Sturmian bounds for H₈⁷⁺ as a piece of the triangular lattice

Nuclei 1–8, each of charge 1, are fixed in the xy plane at (0,2), (1,1), (1,3), (2,0), (2,2), (2,4), (3,1) and (3,3), with x in units of 0.6 and y in units of 0.6√3. An electron in ℝ³, at distances r₁, …, r₈ from them, has H = −½Δ − 1/r₁ − … − 1/r₈ in atomic units. We enclose its ground energy E.

Bounds are rounded outwards (lower ones down, upper ones up), and the ratios Mv/v up for E's lower bound and down for its upper one. Gaps and percentages of −E come from the printed bounds.

The point group C₂v makes the sites within {2,3}, {4,6} and {7,8} equivalent. The table gives the distances Rᵢⱼ, the potential of the other charges Zⱼ, and ⟨H⟩ (rounded up) in each nucleus's own 1s orbital. Distances, overlaps and matrices are shown rounded, but used unrounded.
site | to 1 | to 2 | to 3 | to 4 | to 5 | to 6 | to 7 | to 8 | Σ Zⱼ/Rᵢⱼ | 1s energy
1 | 0 | 1.2 | 1.2 | 2.4 | 1.2 | 2.4 | 2.08 | 2.08 | 4.30 | −4.22
2 | 1.2 | 0 | 2.08 | 1.2 | 1.2 | 3.17 | 1.2 | 2.4 | 4.55 | −4.34
4 | 2.4 | 1.2 | 3.17 | 0 | 2.08 | 4.16 | 1.2 | 3.17 | 3.43 | −3.56
5 | 1.2 | 1.2 | 1.2 | 2.08 | 0 | 2.08 | 1.2 | 1.2 | 5.13 | −4.75
7 | 2.08 | 1.2 | 2.4 | 1.2 | 1.2 | 3.17 | 0 | 2.08 | 4.19 | −4.13
Site 5 gives E ≤ −4.75, and merging all 8 units of charge gives E ≥ −32.

In the inner product of −½Δ + k²/2, k/rᵢ = Σₙ Pᵢₙ/n, where Pᵢₙ projects on the n² Sturmians of shell n about site i (hydrogen orbitals, all with exponent k). So H ≥ −k²/2 exactly when K = Σ ZᵢPᵢₙ/n is at most k (Birman–Schwinger). Past shell N, replacing 1/n by 1/(N+1) raises K and gives a lower bound on E, while replacing it by 0 gives an upper bound. As Σₙ Pᵢₙ = 1, either leaves a finite matrix.

For N = 1, K ≤ 4 + ½Σ ZᵢPᵢ₁, and that sum's nonzero eigenvalues are those of Mᵢⱼ = S(Rᵢⱼ)Zⱼ, with the overlap S(R) = (1+kR)e^(−kR). For a positive v, the top one lies between the least and greatest (Mv)ᵢ/vᵢ (Collatz–Wielandt). At k = 4.6, S(1.2) = 0.026, S(2.08) = 0.00074 and the rest are under 0.0005. Here are M, with its columns summed over equivalent sites, and a v:
M | 1 | 2,3 | 4,6 | 5 | 7,8 | v | Mv/v
1 | 1 | 0.052 | <0.001 | 0.026 | 0.001 | 1 | 1.081
2 | 0.026 | 1.001 | 0.026 | 0.026 | 0.026 | 1 | 1.106
4 | <0.001 | 0.026 | 1.000 | 0.001 | 0.026 | 1 | 1.054
5 | 0.026 | 0.052 | 0.001 | 1 | 0.052 | 1 | 1.133
7 | 0.001 | 0.026 | 0.026 | 0.026 | 1.001 | 1 | 1.081
So K ≤ 4 + 1.133/2 ≤ 4.6, and E ≥ −10.58.
For the upper bound, K ≥ Σ ZᵢPᵢ₁. At k = 2.1, S(1.2) = 0.283, S(2.08) = 0.068, S(2.4) = 0.039, S(3.17) = 0.0098 and S(4.16) = 0.0016. Here are M, with its columns summed over equivalent sites, and a v:
M | 1 | 2,3 | 4,6 | 5 | 7,8 | v | Mv/v
1 | 1 | 0.566 | 0.078 | 0.283 | 0.136 | 11 | 2.177
2 | 0.283 | 1.068 | 0.293 | 0.283 | 0.322 | 12 | 2.121
4 | 0.039 | 0.293 | 1.002 | 0.068 | 0.293 | 7 | 2.129
5 | 0.283 | 0.566 | 0.136 | 1 | 0.566 | 15 | 2.102
7 | 0.068 | 0.322 | 0.293 | 0.283 | 1.068 | 10 | 2.159
So K reaches 2.102 ≥ 2.1, and E ≤ −2.205.

More shells, with k tuned, give these bounds in interval arithmetic. Only functions invariant under C₂v are needed, as the ground state is positive.
N | functions | tail 8/(N+1) | lower | upper | gap/(−E) | time
1 | 5 | 4 | −10.4 | −2.2 | 150% | 20 ms
2 | 18 | 8/3 | −6.55 | −3.52 | 55% | 20 ms
3 | 44 | 2 | −5.78 | −4.49 | 24% | 20 ms
4 | 86 | 8/5 | −5.58 | −5.05 | 9.7% | 20 ms
6 | 236 | 8/7 | −5.504 | −5.425 | 1.4% | 60 ms
8 | 500 | 8/9 | −5.494 | −5.472 | 0.40% | 0.2 s
12 | 1498 | 8/13 | −5.4886 | −5.4828 | 0.11% | 1.8 s
13 | 1869 | 4/7 | −5.4882 | −5.4835 | 0.086% | 2.8 s
From N = 8 to 13 the gap falls like N^−3.2. The upper bound passes site 5's −4.75 by N = 4. An uncertified Ritz calculation in 380 Gaussians gives −5.4864.

A cut only misprices the weight beyond it. Here, uncertified, are the N = 13 trial state's weights ⟨Pᵢₙ⟩ in percent, the Gaussians' ⟨1/rᵢ⟩ = −∂E/∂Zᵢ, and the same derivative of the N = 2 lower bound.
site | n=1 | 2 | 3 | 4 | 5 | 6 | n>6 | ⟨1/rᵢ⟩ | at N=2
1 | 13.9 | 32.2 | 35.2 | 14.8 | 2.3 | 0.6 | 1.0 | 0.931 | 1.30
2 | 14.9 | 29.1 | 30.9 | 16.7 | 5.3 | 1.6 | 1.5 | 0.918 | 1.35
4 | 1.3 | 6.4 | 17.6 | 26.3 | 23.8 | 14.3 | 10.3 | 0.513 | 1.02
5 | 40.8 | 39.4 | 16.3 | 2.3 | 0.6 | 0.1 | 0.5 | 1.35 | 1.67
7 | 8.2 | 22.0 | 32.5 | 24.1 | 9.1 | 2.2 | 1.9 | 0.777 | 1.19
So ⟨−½Δ⟩ ≈ −5.486 + 0.931 + 2×0.918 + 2×0.513 + 1.35 + 2×0.777 ≈ 1.2. Cutting only some sites from 8 shells to 2 drops the lower bound from −5.494 to −5.939 for {4,6} (8.1% of −E), −5.682 for {7,8} (3.4%), −5.619 for {2,3} (2.3%), −5.538 for {1} (0.80%) and −5.504 for {5} (0.18%).

Changing the charge of {4,6}, at N = 8:
charge | E
0.25 | [−4.736, −4.723]
0.5 | [−4.986, −4.970]
0.75 | [−5.238, −5.220]
1 | [−5.494, −5.472]
1.25 | [−5.753, −5.727]
1.5 | [−6.020, −5.986]
E is concave in it, with slope −2⟨1/r₄⟩. So the chords from 1 to 0.25 and 1.5 prove 0.49 ≤ ⟨1/r₄⟩ ≤ 0.548.